Closed-form bounds for a benzenoid C₃₄H₂₀ hydrocarbon of eight rings in the Hubbard model

The molecule is C₃₄H₂₀, with the SMILES c1ccc2cc3c(cc2c1)c1ccc2ccccc2c1c1c2ccc4ccccc4c2ccc31. Its 34 carbons, numbered in that order, have one π orbital each, and the 41 bonds are 1–2–…–10, 11–12–…–34, 1–10, 4–9, 6–34, 7–11, 11–20, 14–19, 21–34, 22–31 and 25–30. The Hamiltonian is H = −t Σ hᵢⱼ + U Σ nᵢ↑nᵢ↓, where hᵢⱼ = Σσ (c†ᵢσ cⱼσ + h.c.) hops along a bond. Here t = 1 and U = 8, so energies are in units of t.

We bracket E₀, the lowest energy of this finite lattice model with 34 π electrons, from the bond graph and its spectrum. Working figures are rounded, while bounds come from interval arithmetic.

Bounds are rounded outwards (lower ones down, upper ones up), and working figures to the nearest. Gaps and percentages come from the printed bounds.

The graph is bipartite, with the 17 atoms 1, 3, 5, 7, 9, 12, 14, 16, 18, 20, 22, 24, 26, 28, 30, 32 and 34 on one sublattice and 17 on the other, so by Lieb's theorem the ground state has spin 0. Its adjacency matrix A has no zero eigenvalues, and the eigenvalues are ±x, where y = x² solves y¹⁷ − 41y¹⁶ + 758y¹⁵ − … − 2601 = 0. So x = 2.62873, 2.38659, 2.29225, 2.06796, 1.84148, 1.64969, 1.48474, 1.46609, 1.36741, 1.22957, 1.15829, 1.09576, 0.93046, 0.76589, 0.71474, 0.58649 and 0.40681. Dropping the repulsion gives E₀ ≥ −2Σx ≥ −48.146.

Langer and Mattis's bound splits H − 68 by spin, into two copies of Tσ + 2Σsᵢ(nᵢσ − ½), where Tσ is one spin's hopping and sᵢ = 2nᵢ,−σ − 1 = ±1 is conserved. With s the diagonal matrix of those signs, each is at least −½tr√(A² + 4 − 2(As + sA)). Changing sign on one sublattice reverses only the last term, so by concavity it can be dropped:
E₀ ≥ 68 − tr√(A² + 4) ≈ 68 − 2(3.3031 + 3.1138 + 3.0421 + 2.8769 + 2.7186 + 2.5926 + 2.4909 + 2.4798 + 2.4228 + 2.3477 + 2.3112 + 2.2805 + 2.2058 + 2.1416 + 2.1239 + 2.0842 + 2.0410) = −17.1530, and the certified bound is E₀ ≥ −17.154.

Counting closed walks avoids the eigenvalues. From tr A² = 82, Jensen's inequality gives E₀ ≥ 68 − 34√(41/17 + 4) ≥ −18.093. The graph has 41 bonds, 62 two-bond paths, 96 three-bond paths, 14 three-armed stars and eight 6-cycles, so tr A⁴ = 2×41 + 4×62 = 330 and tr A⁶ = 2×41 + 12×62 + 6×96 + 12×14 + 12×8 = 1666. The Gauss rule with these moments of y = x² has nodes at the roots of 281y² − 1849y + 1732, 1.1312 and 5.4489, with weights 23.9160 and 10.0840. It can only overestimate √(y + 4), whose fourth derivative is negative, so E₀ ≥ −17.173, which recovers 98% of the 0.939 that Jensen lost.

For upper bounds, let the two spins fill the negative levels of −A with opposite staggered potentials ±Δ. At Δ = 3.7, with ω = √(x² + Δ²), each eigenvalue ±x contributes −x²/ω to the hopping energy and Δ/ω to the total staggered moment.

x | eigenvalues | ω | x²/ω | Δ/ω
2.62873 | 2 | 4.53875 | 1.52249 | 0.81520
2.38659 | 2 | 4.40293 | 1.29364 | 0.84035
2.29225 | 2 | 4.35252 | 1.20721 | 0.85008
2.06796 | 2 | 4.23869 | 1.00891 | 0.87291
1.84148 | 2 | 4.13292 | 0.82050 | 0.89525
1.64969 | 2 | 4.05111 | 0.67179 | 0.91333
1.48474 | 2 | 3.98678 | 0.55294 | 0.92807
1.46609 | 2 | 3.97988 | 0.54007 | 0.92968
1.36741 | 2 | 3.94459 | 0.47402 | 0.93799
1.22957 | 2 | 3.89895 | 0.38776 | 0.94897
1.15829 | 2 | 3.87707 | 0.34604 | 0.95433
1.09576 | 2 | 3.85885 | 0.31115 | 0.95883
0.93046 | 2 | 3.81520 | 0.22692 | 0.96980
0.76589 | 2 | 3.77844 | 0.15525 | 0.97924
0.71474 | 2 | 3.76840 | 0.13556 | 0.98185
0.58649 | 2 | 3.74619 | 0.09182 | 0.98767
0.40681 | 2 | 3.72230 | 0.04446 | 0.99401

The hopping energy is −19.58106, and the moment per atom is m = 0.926915. Each atom's double occupancy is (1 − mᵢ²)/4, and uneven moments only lower the total, so this spin-density wave's repulsion is at most 68(1 − m²) ≈ 9.57634, and E₀ ≤ −10.004. A self-consistent unrestricted determinant reaches −10.017, with |n↑ − n↓| = 0.94 (1, 2, 3, 5, 8, 10, 12, 13, 15, 16, 17, 18, 23, 24, 26, 27, 28, 29, 32, 33) and 0.91 (4, 6, 7, 9, 11, 14, 19, 20, 21, 22, 25, 30, 31, 34) on the atoms in brackets.

A product of singlets puts the six-electron ground state on the hexagons {1, 2, 3, 4, 9, 10}, {11, 12, 13, 14, 19, 20}, {21, 22, 31, 32, 33, 34} and {25, 26, 27, 28, 29, 30} (at most −2.0481 each) and the two-electron one on 5–6, 7–8, 15–16, 17–18 and 23–24 (4 − √20 = −0.47214 each). The other 12 bonds average to zero, so E₀ ≤ −10.553.

With the product of singlets, −17.154 ≤ E₀ ≤ −10.553, a gap of 63% of that state's binding energy from separate atoms. Redoing the closed-form constructions at other U, with Δ retuned (to 0, the free determinant, for U ≤ 2), gives:

U | E₀ ≥ | ≤ spin-density wave | ≤ product of singlets | gap to the best of these
0.5 | −44.137 | −43.895 | −37.928 | 0.55%
1 | −40.588 | −39.645 | −34.212 | 2.4%
2 | −34.687 | −31.145 | −27.817 | 11%
4 | −26.348 | −18.780 | −18.816 | 40%
16 | −9.690 | −5.092 | −5.472 | 77%